Stark shift of 2-fluorobenzonitrile at 3 kV/cm

Treat 2-fluorobenzonitrile (SMILES N#Cc1ccccc1F) as a rigid rotor with principal axes a, b and c, ignoring nuclear spin. Its calculated dipole (B3LYP/def2-SVPD) is 5.4 D along the a axis and 0.6 D along the b axis. With no angular momentum about the field, a state is a function of the field's direction n = (x, y, z) in the frame (a, b, c). In GHz, with its rounded rotational constants, a coupling of 0.5034 per D·kV/cm and L = −i n×∇ on the unit sphere,

H = 2.92 L_x² + 1.5 L_y² + 0.993 L_z² − 8.16x − 0.91y.

Bound its lowest eigenvalue E, and how well 3 kV/cm orients the dipole. All claims are about this model, not about experiment.

Bounds, including derived ones and any figure marked "at least", are rounded outwards (lower ones down, upper ones up), and the field term's minimum is rounded down. Gaps and percentages come from the printed bounds.

The field term alone gives E ≥ −8.21059. To use the kinetic energy, take Barta's bound E ≥ min Hψ/ψ with ψ = exp(k·n). The linear part of this local energy is (2.493k_x − 8.16)x + (3.913k_y − 0.91)y, when k_z = 0, and the rest is −2.92(n×k)_x² − 1.5(n×k)_y² − 0.993(n×k)_z². Cancelling the linear part, with k ≈ (3.27, 0.233, 0), proves E ≥ −16.3, worse than before. The better choice k = (1.4, 0.1, 0) has

Hψ/ψ ≈ −4.6698x − 0.5187y − 0.0099x² + 0.278xy − 1.9463y² − 2.9692z².

Add 2.97(x² + y² + z² − 1), which is zero, and complete the squares:

2.96(x + 0.04697y − 0.7888)² + 1.017(y − 0.1472)² + 0.0008z² − 4.8338.

Done in exact fractions, this gives E ≥ −4.834.

From above, k = (1.8, 0.15, 0) has |⟨n⟩| = coth 2|k| − 1/(2|k|) = 0.724639, with |k| = 1.80624, and energy (0.724639/1.80624)(1.2465·1.8² + 1.9565·0.15² − 8.16·1.8 − 0.91·0.15). Hence E ≤ −4.309.

For a convergent ladder, keep the spherical harmonics up to J, and within the rest replace the field term by its minimum, about −8.21059. That lowers H and leaves only shell J + 1 coupled; higher shells lie above 0.993(J + 2)(J + 3) − 8.21059. At J = 0 the coupled levels solve E = −8.16²/[3(−5.718 − E)] − 0.91²/[3(−4.298 − E)], the rest of shell 1 lies at −3.791, and the bound is the least of all these.

J | lower | Ritz (upper) | gap/|E| | time
0 | −8.4 | 0 | 194% | 6 ms
1 | −5.5 | −3.6 | 44% | 7 ms
2 | −4.38 | −4.27 | 2.5% | 6 ms
3 | −4.3340 | −4.3312 | 0.065% | 7 ms
4 | −4.333199 | −4.333160 | 0.00090% | 8 ms
5 | −4.3331908 | −4.3331904 | 9.2×10⁻⁶% | 10 ms

So the exponentials miss E by 12% from below and 0.56% from above, and the ladder passes them at J = 2 and J = 3. Second-order perturbation theory, −(8.16²/2.493 + 0.91²/3.913)/3 = −8.97, is too low by at least 4.6. Harmonic libration about the field, with quanta 4.038 and 4.992, gives half their sum less 8.21059, or −3.696, too high by at least 0.63. Taken alone, the dipole along a gives [−4.3051, −4.3050] and the dipole along b gives [−0.069671, −0.069670]; their sum is too low by at least 0.041.

E is concave in the field, and its slope against the relative field is −√(8.16² + 0.91²)⟨cos⟩, for the angle between dipole and field. At 2.97 and 3.03 kV/cm it is at least −4.27398 and −4.39253, against at most −4.33319 midway. So (−4.27398 + 4.33319)/0.01 ≤ √(8.16² + 0.91²)⟨cos⟩ ≤ (−4.33319 + 4.39253)/0.01, and for 2-fluorobenzonitrile ⟨cos⟩ lies in [0.7211, 0.7228]. The last Ritz state has ⟨n⟩ = (0.719, 0.062, 0), uncertified, for a dipole along (0.994, 0.111, 0). The next eigenvalue of this H, 2.493 above E without a field, lies in [1.502323, 1.502330] by the last row's matrices, which is 5.83551 to 5.83553 above it.

Gaps and ratios use the printed bounds unless stated. Intermediate decimals and uncertified values are each rounded from full precision. The comparisons with E use the table's best bounds, which are tighter than the worked exponentials'.